24 spin-polarized electrons on Haldane's sphere at 2l = 29 with Coulomb repulsion

N = 24 spin-polarized electrons share the 30 orbitals of one Landau level on a sphere, a finite shell with l = 29/2. That is one flux quantum below the value 2l = (5/4) N of the conjugate Laughlin ν = 4/5 state. With n_m the number of pairs of angular momentum 2l − m (m odd), and Haldane's pseudopotentials V_m as coefficients,
H = 0.4612 n₁ + 0.2934 n₃ + 0.2352 n₅ + 0.204 n₇ + 0.1842 n₉ + 0.1705 n₁₁ + 0.1604 n₁₃ + 0.1529 n₁₅ + 0.1471 n₁₇ + 0.1427 n₁₉ + 0.1393 n₂₁ + 0.1368 n₂₃ + 0.1351 n₂₅ + 0.134 n₂₇ + 0.1335 n₂₉.
These are the rounded values for 1/r (in units of e²/εℓ) in the n = 0 Landau level, with r the chord in magnetic lengths ℓ and radius √(29/2). There is no neutralizing background. Bound the ground-state energy E.

Bounds are rounded outwards (lower ones down, upper ones up), and the certificate's constant down. Gaps come from the printed numbers, and the shares of the excess are rounded to sum to 100%.

The 15 numbers n_m ≥ 0 sum to 276. Spread evenly over the pair states they give 62.796, the mean energy of all 593,775 states. The occupations 011111111111100001111111111110 of the L_z orbitals give E ≤ 62.271. An unrestricted determinant (0.2 s) gives E ≤ 62.144. The best vector in 11,963 occupation states (7 s) gives E ≤ 62.099. Gaps to the best upper bound are given as shares of the 0.697 gained below that mean.

Minimizing ⟨H⟩ over mean n_m, under conditions that every state obeys, bounds E from below. The rank-k density multipole has the square G_k = 24 + 2 Σ R_k(m) n_m ≥ 0, where the 6j symbol in R_k(m) = 30(−1)^m{29/2 29/2 29−m; 29/2 29/2 k} makes it a polynomial in x = (29 − m)(30 − m)/449.5 − 1: R₁ = x, R₂ = (2697 x² + 6 x − 899)/1792. The six holes form h_m = n_m − (3/5) w_m ≥ 0 pairs in a channel of w_m states, so n₁ ≥ 171/5, n₃ ≥ 159/5, n₅ ≥ 147/5 and so on.
With G₁ alone, the minimum 51.471 has n₇ ≈ 31.95 and n₉ ≈ 244.05, where R₁ ≈ 0.126, −0.066 and G₁ = 0. Dually, with rounded multipliers, every V_m ≥ 0.1909 + 0.1035 R₁, and Σ R_k n_m ≥ −12, so E ≥ 276·0.1909 − 12·0.1035 ≥ 51.446.
With G₁ and G₂ alone, the minimum 55.900 has n₅ ≈ 139.25, n₇ ≈ 69.40 and n₂₉ ≈ 67.35, where R₂ ≈ −0.332, −0.477, 1.000 and G₁ = G₂ = 0. Dually, again with rounded multipliers, every V_m ≥ 0.2095 + 0.1192 R₁ + 0.0431 R₂, so E ≥ 276·0.2095 − 12·0.1623 ≥ 55.874.
With G₁, …, G₃ alone, the minimum 58.850 has n₃ ≈ 92.51, n₅ ≈ 49.99, n₁₅ ≈ 53.75 and n₁₇ ≈ 79.74, where R₃ ≈ −0.400, −0.415, 0.425, 0.288 and G₁ = G₂ = G₃ = 0.
With G₁, …, G₄ alone, the minimum 60.335 has n₁ ≈ 10.87, n₃ ≈ 98.58, n₁₁ ≈ 45.90, n₁₃ ≈ 91.69 and n₂₉ ≈ 28.95, where R₄ ≈ −0.194, −0.391, 0.185, −0.096, 1.000 and G₁ = G₂ = G₃ = G₄ = 0.
Each row gives the bound, and the multipole that its minimum violates most, both from unrounded n_m.
conditions | E ≥ | gap | worst multipole | time
G_k, k ≤ 1 | 51.471 | 1525% | G₂ = −248 | <1 ms
G_k, k ≤ 2 | 55.900 | 889% | G₃ = −253 | <1 ms
G_k, k ≤ 3 | 58.850 | 466% | G₄ = −154 | 1 ms
G_k, k ≤ 4 | 60.335 | 253% | G₅ = −146 | 2 ms
G_k, k ≤ 5 | 61.258 | 121% | G₆ = −62 | 2 ms
G_k, k ≤ 6 | 61.412 | 99% | G₁₅ = −54 | 3 ms
G_k, k ≤ 8 | 61.425 | 97% | G₁₀ = −60 | 4 ms
G_k, k ≤ 10 | 61.439 | 95% | G₁₁ = −70 | 5 ms
G_k, k ≤ 12 | 61.501 | 86% | G₁₃ = −46 | 8 ms
G_k, k ≤ 16 | 61.563 | 77% | G₂₁ = −5.0 | 10 ms
G_k, k ≤ 20 | 61.564 | 77% | G₂₈ = −3.1 | 20 ms
G_k, k ≤ 28 | 61.567 | 76% | all ≥ 0 | 20 ms
all G_k, holes | 62.072 | 3.9% | all ≥ 0 | 10 ms
Onsager's choice, subtracting the potential's own multipole expansion, gives 60.259 (gap 264%).

A rounded certificate for the full linear program subtracts
0.050383 G₁ + 0.014586 G₂ + 0.000108 G₁₉ + 0.16063 h₁ + 0.032213 h₃ + 0.005842 h₅ + 0.001385 h₁₁ + 0.002743 h₁₃ + 0.003481 h₁₅ + 0.003581 h₁₇ + 0.003141 h₁₉ + 0.002393 h₂₁ + 0.001438 h₂₃ + 0.00078 h₂₅
from H, leaving the constant 5.406582 and pair energies ≥ 0.205309. So E ≥ 276·0.205309 + 5.406582 ≥ 62.071. The best trial state's excess of 0.028 over that sits, by unrounded values, in h₅ (32%), G₂ (27%), h₁₁ (10%), h₁₃ (8%), h₁₅ (4%) and h₂₃ (4%), with the other 15% in smaller terms. The unrounded certificate, which isn't printed, proves the stronger 62.072.

For cubic O, O†O + OO† has no three-body part, so it constrains the n_m too. Its positivity for O = a†a†a† (T1: 39 blocks up to 5×5, 50 ms) leaves the bound as it is. Adding O = a†a†a (T2: 43 blocks up to 15×15, 0.2 s) gives 62.088 (gap 1.6%). In all, 62.088 ≤ E ≤ 62.099, with the lower bound from the run with T2, whose own certificate isn't printed.

The mean n_m for m ≤ 19 at each optimum, and the structure factor from all the unrounded n_m (uncertified):
m | x | spread evenly | linear program | + T1, T2 | best trial
1 | 0.81 | 36.17 | 34.20 | 34.20 | 34.20
3 | 0.56 | 33.63 | 31.80 | 31.80 | 31.83
5 | 0.33 | 31.09 | 29.40 | 29.91 | 30.88
7 | 0.13 | 28.55 | 30.81 | 32.73 | 30.88
9 | −0.07 | 26.01 | 32.82 | 27.57 | 28.08
11 | −0.24 | 23.48 | 22.20 | 24.02 | 24.10
13 | −0.39 | 20.94 | 19.80 | 20.51 | 20.62
15 | −0.53 | 18.40 | 17.40 | 17.45 | 17.72
17 | −0.65 | 15.86 | 15.00 | 15.10 | 15.16
19 | −0.76 | 13.32 | 12.60 | 12.60 | 12.78
G_k/24 for k = 1, …, 12, linear program: 0, 0, 0.02, 0.83, 0.03, 0.19, 0.04, 0.64, 0.11, 0.26, 0.07, 0.48.
+ T1, T2: 0.00, 0.01, 0.08, 0.63, 0.21, 0.15, 0.17, 0.31, 0.33, 0.25, 0.19, 0.19.
Best trial: 0.00, 0.02, 0.10, 0.58, 0.19, 0.20, 0.19, 0.30, 0.26, 0.25, 0.24, 0.25.

Adding ⟨H⟩ ≤ 62.099 and extremizing each quantity proves that every ground state has 34.20 ≤ ⟨n₁⟩ ≤ 34.28, 31.80 ≤ ⟨n₃⟩ ≤ 32.24, 9.65 ≤ ⟨G₄⟩ ≤ 16.62 and G₁ ≤ 0.179. As L(L + 1) = 224.75 G₁, its angular momentum is L ≤ 5, out of a possible 72.